Gap between bands −2 and −1 in the continuum model of graphene twisted by 2°, with a 100 meV bias

Write wave vectors in the basis of two unit moiré reciprocal vectors, the second 60° anticlockwise of the first, so that G has integer entries and K = (1/3, 1/3). In one valley and in meV, layer 1 has 600 σ·p + 50 with p = k + G + K, and layer 2 has 600 σ·p − 50 with p = k + G − K. Tunnelling from 2 to 1 is T = Σ (40 + 100 σ·n) exp(iq·r), over q = (−1/3, −1/3), (2/3, −1/3), (−1/3, 2/3), where n is q's direction turned anticlockwise by 90°. Number the bands in order as …, −1, 1, …, continuing from the bare cones. Bound Δ = min E₋₁(k) − max E₋₂(k).

Bounds, including those on ‖W‖ and |k| below, are rounded outwards (lower ones down, upper ones up). Percentages and bounds on Δ come from the printed numbers.

T is 40 times one sum of three phases on its diagonal, and 100 times two others off it, and the three sums' squared sizes add up to 9. So W, which is all of H but the kinetic term, has ‖W‖ ≤ 3√(40² + 100²) + 50 ≤ 374.

H has no lowest level, so a truncated matrix A gives no bound by itself. In the window |E| < 400, and for |k| ≤ 0.578, an omitted wave keeps a margin d = 600(|G ± K| − 0.578) − 374 − 400. If every d is positive, the omitted block of H − E has an inverse between ±1/d, even while W is being switched on. So by the Schur complement, with N states kept, bands −2 and −1 lie between levels N/2 − 1 and N/2 of A − R and the same levels of A + R, where R = Σ W|p⟩⟨p|W/d over the omitted states. A bound counts only if it falls inside the window. Where a coarse search puts the edges:

states | least d | E₋₂ at (2/9, 1/18), in A | certified | E₋₁ at Γ, in A | certified
24 | 600(√(7/3) − 0.578) − 774 ≈ −204 | −206.97 | no bound | −151.47 | no bound
48 | 600(√(13/3) − 0.578) − 774 ≈ 128 | −206.80 | [−206.91, −206.66] | −151.34 | [−151.46, −151.21]
108 | 600(√(25/3) − 0.578) − 774 ≈ 611 | −206.798 | [−206.799, −206.798] | −151.343 | [−151.343, −151.342]

In A, E₋₂ is too low with 24 states, and E₋₁ is too low with 24 states. Threefold rotations leave 1/3 of the zone, a polygon with corners Γ = (0, 0), M′ = (1/2, −1/2), M = (0, 1/2), K′ = (2/3, −1/3) and K = (1/3, 1/3).

k | bare cones | E₋₂ | E₋₁
Γ | −346, −346 | [−227.6, −227.5] | [−151.4, −151.3]
M′ | −173, −173 | [−245.9, −245.8] | [−64.0, −63.9]
K | −346, 0 | [−273.7, −273.6] | [−26.6, −26.5]
K′ | −346, 0 | [−343.0, −342.9] | [26.5, 26.6]

A is affine in k. On a triangle, the top Ritz value of A + R in the centre's states up to band −2 is convex, and so greatest at a corner. Six triangles give E₋₂ ≤ −160.3:

corners | top Ritz value there
Γ, M, (1/6, 1/6) | −177.2, −217.7, −213.9
Γ, (1/3, −1/6), K | −185.9, −206.7, −193.0
Γ, M′, K′ | −160.3, −231.5, −311.8
(1/6, 1/6), M, K | −210.3, −217.8, −258.2
(1/3, −1/6), (1/2, 0), K | −196.4, −237.0, −221.2
(1/3, −1/6), K′, (1/2, 0) | −247.8, −336.3, −225.2

For E₋₁, add to A − R a large multiple of the projector on the centre's states up to band −2. By its rank, the least eigenvalue is still at most the level that bounds E₋₁. That is concave, and so least at a corner. Six triangles give E₋₁ ≥ −189.7:

corners | least eigenvalue there
Γ, M, (1/6, 1/6) | −187.3, −83.2, −108.9
Γ, (1/3, −1/6), K | −184.5, −120.7, −125.3
Γ, M′, (1/3, −1/6) | −189.7, −76.6, −76.7
(1/6, 1/6), M, K | −108.4, −91.8, −50.5
(1/3, −1/6), M′, K′ | −77.1, −75.7, 15.3
(1/3, −1/6), K′, K | −83.7, −4.2, −169.6

Conversely, E₋₂ ≥ −206.464000 at about (0.196, 0.058), found by the bisection below, and E₋₁ ≤ −151.342818 at Γ, so Δ ≤ 55.121182. The slack is the distance to that, as a share of its size. Now bisect the worst cell repeatedly, each half keeping its parent's bound if that is better.

triangles | max E₋₂ ≤ | min E₋₁ ≥ | Δ ≥ | slack | time
6 + 6 | −160.3 | −189.7 | −29.4 | 153% | 0.2 s
24 + 24 | −202.5 | −154.4 | 48.1 | 13% | 1.0 s
100 + 100 | −206.34 | −151.35 | 54.99 | 0.24% | 4.3 s
400 + 100 | −206.463989 | −151.342828 | 55.121161 | 3.8×10⁻⁵% | 11 s

So 55.121161 ≤ Δ ≤ 55.121182 meV. Discarding the cells whose bounds rule them out puts the maximum within 0.002 of (0.196, 0.058) and the minimum within 0.00057 of Γ, up to symmetry, so the gap is indirect.